The spatial extent of MgSe from density matrices under an energy cap

MgSe has a bond of 2.27 Å, with z pointing from Mg to Se. Ĥ is the Coulomb Hamiltonian of 8 electrons (38 more are frozen) in 8 orbitals: 10σ² 11σ² 5π⁴ of Hartree–Fock (RHF) in cc-pVTZ, and the 4 virtual combinations closest to the ANO-RCC-MB space. Its rounded integrals define a finite-basis problem, not the continuum one. Energies are in mEh, with totals counted from E(RHF) = −2599.495 Eh. The Fock levels are 10σ −776 (83% on Se), 11σ −331 (67% on Se), 5π −286 (89% on Se), 12σ −46 (80% on Mg), 6π 79 (89% on Mg) and 13σ 244 (70% on Mg). Percentages are uncertified weights of orbitals on atoms and, below, of vectors in excitations i → a of the RHF determinant (only the largest are listed).

ψ is the lowest of 492 ¹A₁ states (in C₂v), and A is the spatial extent, Σr² over the 8 active electrons, about the centre of nuclear charge (in a₀²). Operators are projected on these states. Enclose ⟨A⟩ in ψ by semidefinite programs over the 352 elements of the one- and two-electron density matrices, given the electron number N, the spin S and an upper bound U on the energy. Bounds are rounded outwards. Widths are taken from the printed bounds; other table entries, intermediate steps and diagnostics use unrounded values.

The one-electron matrix of A has the rounded eigenvalues 3.2, 7.6 (×2), 9, 15.8, 27.8 (×2), 39.4. Filling the unrounded ones from either end with 4 pairs gives A₋ = 54 ≤ A ≤ A₊ = 222. Shell by shell, RHF gives 2×5.226 (10σ) + 2×11.799 (11σ) + 4×8.612 (5π) ≈ 68.50. Every state has ⟨O†O⟩ ≥ 0 for O ~ aa (D), a†a† (Q) and a†a (G), and ⟨O†O + OO†⟩ ≥ 0 for aaa (T1) and a†aa (T2). For O ~ a†a that keep its spin and spatial symmetry, the eigenstate ψ also obeys 8 Brillouin equations ⟨[Ĥ, O]⟩ = 0 (B) and, being the lowest, stability, ⟨[O†, [Ĥ, O]]⟩ ≥ 0 (St). So ⟨A⟩ lies between the extremes of A over all density matrices that pass these tests and have ⟨Ĥ⟩ ≤ U; no gap is needed. With U = −46.73, from full CI, verified dual solutions give these intervals, whose widths are in units of 5.11, the distance from RHF's 68.50 to the uncertified true 73.61:
conditions | largest block | seconds | energy ≥ | ⟨A⟩ | width
D and occupations ≤ 2 | 16 | 0.43 | −1303 | [54, 169] | 23
DQ | 16 | 0.61 | −285 | [62, 141] | 15
DQG | 24 | 1.4 | −50.7 | [70.3, 79.3] | 1.8
DQG + B | 24 | 0.99 | −50.7 | [72.1, 78.2] | 1.2
DQG + T1 + T2 | 160 | 33 | −47.01 | [72.6, 74.8] | 0.43
DQG + T1 + T2 + B | 160 | 32 | −47.01 | [73.1, 74.4] | 0.25

B removes 32% of the DQG width. It cannot raise the energy bound, since the relaxed set is closed under orbital rotations. T1 and T2 take the distance from that bound to U from 3.97 to 0.28, for which a square-root law predicts a width of 9×√(0.28/3.97) ≈ 2.4; it is 2.2. Keeping occupations between 0 and 2, DQG + B gives [71, 86] without D, [71, 88] without Q and [69, 141] without G.

On states of this N and S, with the squares O†O sorted by O's spin, the DQG certificates read, with rounded multipliers, A − 70.3 ⪰ 0.504(U − Ĥ) + squares, whose mean in ψ includes 68% from singlet G, 10% from triplet G and 7.5% from singlet D; and 79.3 − A ⪰ 0.651(U − Ĥ) + squares, whose mean in ψ includes 67% from singlet G, 9.3% from triplet D and 8.1% from triplet G. DQG's extreme one-electron density matrices (uncertified) differ most in:
element | of A | at the minimum | in ψ | at the maximum
12σ | 30.3 | 0.084 | 0.113 | 0.318
11σ–12σ | 9.1 | −0.043 | 0.068 | 0.112
11σ | 11.8 | 1.908 | 1.870 | 1.809
11σ–13σ | 2.4 | 0.011 | 0.058 | 0.106
The minimum has |⟨[Ĥ, O]⟩| = 63 for the rotation of 11σ into 12σ, and a violated doublet T2 condition, led by a†(6π) a(13σ) a(5π). The maximum has |⟨[Ĥ, O]⟩| = 51 for the rotation of 11σ into 12σ, and a violated doublet T2 condition, led by a†(11σ) a(12σ) a(11σ).

Looser caps give these intervals, beside the extremes over genuine states under the same cap:
cap U | all ¹A₁ states (uncertified) | DQG | DQG + B | DQG + B + St
none | – | [54, 222] | [65, 220] | [68, 162]
0 (RHF) | [62, 88] | [61, 93] | [68, 90] | [68, 90]
−42.5 (CISD) | [69.5, 78.0] | [68, 82] | [71.2, 80.5] | [71.2, 80.5]
−46.73 (full CI) | [73.42, 73.79] | [70.3, 79.3] | [72.1, 78.2] | [72.1, 78.2]

Under the RHF cap, DQG + B gives a narrower interval than perfect knowledge of which density matrices belong to states would. With no cap, B and St leave 56% of DQG's interval, and B alone 92%. The RHF value, 68.497, is first excluded by DQG, and DQG + T1 + T2 + B proves that correlation in this space raises ⟨A⟩ by 4.6 to 6.0 a₀².